A Landau-level droplet of six bosons at L = 6 with Gaussian repulsion: bounds from pair numbers

Six bosons in the plane are restricted to one Landau level, with orbitals of angular momentum 0, 1, 2, … and total angular momentum L = 6, which leaves 11 states. A pair of relative angular momentum m (even) has the energy V_m = (1/2)^m, as for a Gaussian potential in the lowest level. Bound the least interaction energy E.

After allowing for any numerical error, bounds are rounded outwards (lower ones down, upper ones up).

The energy is Σ V_m n_m, where n_m ≥ 0 is the mean number of pairs with that m, so conditions on the n_m bound it from below. The m of the 15 pairs sum to 6/2 times the part of L that isn't in the centre of mass, so Σ m n_m ≤ 6·6/2 = 18, a mean m ≤ 6/5. The optimum, on the convex hull of V_m, is n₀ = 6 and n₂ = 9, with V₀ = 1 and V₂ = 0.25, so E ≥ 6·1 + 9·0.25 → 8.250.

The guiding-centre structure factor at wave number √x is a mean square. Averaged over directions, that says S(x) = 3 exp(x/2) + Σ n_m L_m(x) ≥ 0, with Laguerre's L_m. That optimum satisfies this at all 19 points tried, so nothing is gained.

From above, the best single configuration, in the orbitals 1⁶ (exponents are occupations), has n₀, n₂, …, n₆ ≈ 7.50, 7.50, 0, 0 and, from all its unrounded n_m, E ≤ 9.375. Diagonalization gives 6.00, 9.00, 0, 0 and E ≤ 8.251. So the pair bound is already sharp, to within 10⁻⁶ before rounding.

For L = 3 to 8, the best of these methods, rerun at each L, put E in [11.625, 11.626], [10.500, 10.501], [9.375, 9.376], [8.250, 8.251], [7.125, 8.251], [6.260, 7.317]. So it falls strictly on reaching L = 4, 5 and 6, where the lowest state can't be a centre-of-mass excitation.